Lower bounds from smaller clusters, for charges (−2, −3, +6, −1) of masses (10, 3, 1, 1)

Four point charges move in continuous three-dimensional space, with H = Σ pᵢ²/2mᵢ + Σᵢ<ⱼ qᵢqⱼ/rᵢⱼ and ħ = 1. Particles 1 to 4 have charges −2, −3, +6, −1 and masses 10, 3, 1, 1. E is the bottom of the spectrum, at zero total momentum. Labels such as 13 name groups of particles. Bound E by splitting H.

Bounds are rounded outwards (lower ones down, upper ones up). Gaps, and percentages of them, come from the printed numbers.

If H is split into pieces, E is at least the sum of their ground energies. An attraction −g/r with kinetic energy νk²/2, where the momentum k is conjugate to the separation, has the ground energy −g²/(2ν). An isolated pair has ν = 1/mᵢ + 1/mⱼ:
attracting pairs | g | ν | energy alone
13 | 12 | 1.1 | −65.45
23 | 18 | 4/3 | −121.5
34 | 6 | 2 | −9

Drop the repulsions (12, 14, 24) and divide each particle's kinetic energy equally among its attractions. Rounded down, the pairs get ν₁₃ = 13/30; ν₂₃ = 2/3; ν₃₄ = 4/3, so E ≥ −½[144/(13/30) + 324/(2/3) + 36/(4/3)] ≥ −422.66. Better, particle 3 gives 0.47 to 13 and 0.53 to 23. Then ν₁₃ = 0.57; ν₂₃ = 0.8633; ν₃₄ = 1, and E ≥ −½[144/0.57 + 324/0.8633 + 36/1] ≥ −331.97.

At zero total momentum p₁ can be eliminated, and any combination Σcₙpₙ with cⱼ − cᵢ = 1 (and c₁ = 0) is conjugate to the separation of i and j. A semidefinite program picks
k₁₃ = 0.492p₂ + p₃ + 0.267p₄, ν₁₃ = 0.771
k₂₃ = −0.467p₂ + 0.533p₃ − 0.038p₄, ν₂₃ = 1.129
k₃₄ = −0.019p₂ − 0.074p₃ + 0.926p₄, ν₃₄ = 1.215
To three decimals, Σνk² is 0.433p₂² + 1.098p₃² + 1.098p₄² + 0.2p₂·p₃ + 0.2p₂·p₄ + 0.199p₃·p₄, and twice the kinetic energy is 0.433p₂² + 1.1p₃² + 1.1p₄² + 0.2p₂·p₃ + 0.2p₂·p₄ + 0.2p₃·p₄. Unrounded, the latter minus the former is positive semidefinite. So E ≥ −½[144/0.771 + 324/1.129 + 36/1.215] ≥ −251.69.

A triple can also keep part of a repulsion. Each takes a positive part of the kinetic form, which fixes its three ν (rounded here, with their shares of the isolated values; the rest of each is spent in triples that lack that pair). Its energy is at least inf (hφ)/φ for its Hamiltonian h and any φ > 0 (Barta). Here log φ is a polynomial of 255 terms in compactified distances, and Bernstein expansions verify the infimum. With optimized shares:
123: potential −11.28/r₁₃ − 16.74/r₂₃ + 6/r₁₂, with ν₁₃ = 1.024 (93%), ν₂₃ = 1.238 (93%), ν₁₂ = 0.368 (85%). Its pair 23 alone would have −113.2, and the triple is above −148.649.
134: potential −0.72/r₁₃ − 2.4/r₃₄ + 2/r₁₄, with ν₁₃ = 0.06124 (5.6%), ν₃₄ = 0.64446 (32%), ν₁₄ = 0.38763 (35%). Its pair 34 alone would have −4.469, and the triple is above −4.547.
234: potential −1.26/r₂₃ − 3.6/r₃₄ + 3/r₂₄, with ν₂₃ = 0.09045 (6.8%), ν₃₄ = 0.71082 (36%), ν₂₄ = 0.57438 (43%). Its pair 34 alone would have −9.116, and the triple is above −9.231.
So E ≥ −148.649 − 4.547 − 9.231 ≥ −162.43.

From above, 200 correlated Gaussians give E ≤ −161.22, in ball arithmetic. Relative to that energy:
pieces | E ≥ | gap | seconds
pairs, equal shares | −422.66 | 162% | –
pairs, tuned shares | −331.97 | 106% | –
pairs, mixed momenta | −251.69 | 56% | 0.05
triples | −162.43 | 0.75% | 120
Thus −162.43 ≤ E ≤ −161.22, from the row for triples. Triples close 99% of the gap that pairs leave.

The rest is uncertified. The triples' own trial energies add up to −161.72, so up to about 59% of their gap comes from bounding them, and the rest from the splitting. With the repulsions dropped, the best triples would give about −244. In the Gaussian state the repulsion is 52.1 (12), 1.86 (14) and 2.79 (24), or 63% of the pairs' gap of 90.47. Each triple's mean in that state exceeds its bound. The last column is the loss, relative to |E|, of the best splitting without that triple and its copies.
triple | mean | excess, over all copies | loss without it
123 | −148.160 | 0.489 | 46%
134 | −4.219 | 0.328 | 2.3%
234 | −8.847 | 0.384 | 4.1%

The relaxations' optimal ⟨1/r⟩, beside the Gaussian state's:
pairs | coupling | pairs' optimum | triples' optimum | Gaussians
12 | +6 | dropped | 8.6 | 8.69
13 | −12 | 15.6 | 11 | 11.0
14 | +2 | dropped | 1.0 | 0.931
23 | −18 | 15.9 | 13 | 13.4
24 | +3 | dropped | 1.1 | 0.929
34 | −6 | 4.94 | 1.2 | 0.934